Temple's bound with a proved gap for a 12-site piece of the triangular lattice in the Hubbard model

The sites, with one orbital each, lie on a triangular grid:

 1   2           3
   4   5   6   7   8   9
        10  11      12

The 18 nearest-neighbour bonds are 1–2, 4–5–6–7–8–9, 10–11, 1–4, 2–4, 2–5, 3–7, 3–8, 5–10, 6–10, 6–11, 7–11, 8–12 and 9–12. The Hamiltonian is H = −t Σ hᵢⱼ + U Σ nᵢ↑nᵢ↓, where hᵢⱼ = Σσ (c†ᵢσ cⱼσ + h.c.) hops along a bond. Here t = −1 and U = 4, so energies are in units of |t|.

With five electrons and total spin 3/2, this finite lattice model has 5,148 multiplets, with energies E₀ ≤ E₁ ≤ …. We bound E₀ from both sides, using only products of the Hamiltonian with vectors.

Bounds are rounded outwards: lower ones (including Temple's ρ) down, and upper ones (the mean energies) up. Differences and percentages come from the printed numbers.

Temple's inequality says that a state with mean energy m and variance σ² gives E₀ ≥ m − σ²/(ρ − m), provided that m < ρ ≤ E₁. It follows from ⟨(H − E₀)(H − ρ)⟩ ≥ 0. A Ritz value for E₁ is an upper bound, so it can't serve as ρ. But the repulsion is positive, so no level Eⱼ falls as U grows, and at U = 0 all are known. The one-electron levels are −2, −1.9137, −1.4356, −1 (three times), −0.6453, 0.0664, 0.9536, 2.0702, 2.6130 and 3.2913. Listing their occupations from the lowest up, the free quartets begin:

level | occupations | energy
E₀–E₂ | 2111, 21101, 211001 | −8.3493
E₃–E₅ | 1211, 12101, 121001 | −8.2630
E₆ | 2110001 | −7.9946
E₇–E₉ | 21011, 210101, 210011 | −7.9137
E₁₀ | 1210001 | −7.9083
E₁₁–E₁₃ | 12011, 120101, 120011 | −7.8274
E₁₄–E₁₆ | 1121, 11201, 112001 | −7.7849
E₁₇–E₁₉ | 2101001, 2100101, 2100011 | −7.5590
E₂₀–E₂₂ | 1201001, 1200101, 1200011 | −7.4727

The free E₁ gives ρ = −8.350, but at U = 4 the best trial state has m = −7.82567, which is above it. So start from E₂₀ ≥ −7.473 and raise U in steps, with the start and the steps planned from the numerical low spectrum up to the final U. Eⱼ ≥ x means that at most j levels lie below x, so finding i of them in a window under x leaves at most j − i below the window, there and at all larger U. Residuals verify each value to 10⁻⁴ (0.4 s in all, without the planning).

U | known | eigenvalues found below that | conclusion
0.15 | E₂₀ ≥ −7.473 | −7.4958, −7.4959, −7.5109 | E₁₇ ≥ −7.511
0.6 | E₁₇ ≥ −7.511 | −7.5198, −7.5569, −7.5640, −7.6289, −7.6316, −7.6345, −7.6660, −7.6751, −7.7253, −7.7261 | E₇ ≥ −7.727
0.95 | E₇ ≥ −7.727 | −7.7305 | E₆ ≥ −7.731
1.45 | E₆ ≥ −7.731 | −7.7366 | E₅ ≥ −7.737
1.9 | E₅ ≥ −7.737 | −7.7414, −7.7427 | E₃ ≥ −7.743
2.7 | E₃ ≥ −7.743 | −7.7546, −7.7638 | E₁ ≥ −7.764

So ρ = −7.764 is valid at U = 4, whereas such a chain from E₁₄ or E₁₇ is estimated to end near −8.04 or −7.83. The trial states are Lanczos vectors grown from the best combination of the three lowest free quartets, which has Σ⟨nᵢ↑nᵢ↓⟩ = 0.2664, and so m ≈ −8.3493 + 4×0.2664. The tridiagonal matrix begins with −7.28, −0.27, −1.51, −0.72, −0.78 on its diagonal and 1.77, 2.86, 2.95, 3.04 beside it. Lehmann's bound is Temple's for the vector of the same Krylov space that makes it highest. Widths are shares of the 0.543 that m gains in all.

Lanczos steps | m ≥ E₀ | σ² | ρ − m | Temple | width | Lehmann | width
0 | −7.283 | 3.13 | −0.481 | no bound | – | no bound | –
1 | −7.704 | 0.437 | −0.060 | no bound | – | no bound | –
2 | −7.7868 | 0.133 | 0.0228 | −13.7 | 1089% | −12.9 | 942%
3 | −7.811 | 0.0403 | 0.047 | −8.67 | 158% | −8.46 | 120%
4 | −7.8185 | 0.0213 | 0.0545 | −8.21 | 72% | −8.05 | 43%
6 | −7.8242 | 0.00558 | 0.0602 | −7.917 | 17% | −7.867 | 7.9%
8 | −7.8253 | 0.000951 | 0.0613 | −7.841 | 2.9% | −7.8338 | 1.6%
10 | −7.82558 | 0.000282 | 0.06158 | −7.8302 | 0.85% | −7.8278 | 0.41%
12 | −7.82564 | 0.000079 | 0.06164 | −7.8270 | 0.25% | −7.82622 | 0.11%
15 | −7.82567 | 0.000020 | 0.06167 | −7.82600 | 0.061% | −7.82580 | 0.024%

Taking E₀ ≈ −7.82567, after six steps the upper bound is off by 0.0015 and Temple's by 0.091. The inequality allows the admixed states to sit at ρ, 0.0617 above E₀, while their typical excitation energy σ²/(m − E₀) is 0.00558/0.0015 ≈ 3.7. The numerical E₁ ≈ −7.650 in place of ρ would narrow Temple's last bracket by a factor of 2.85. Temple's last bound is −7.82600, and Lehmann's best gives −7.82580 ≤ E₀ ≤ −7.82567. This quartet is nondegenerate, with the next at least 0.06167 higher.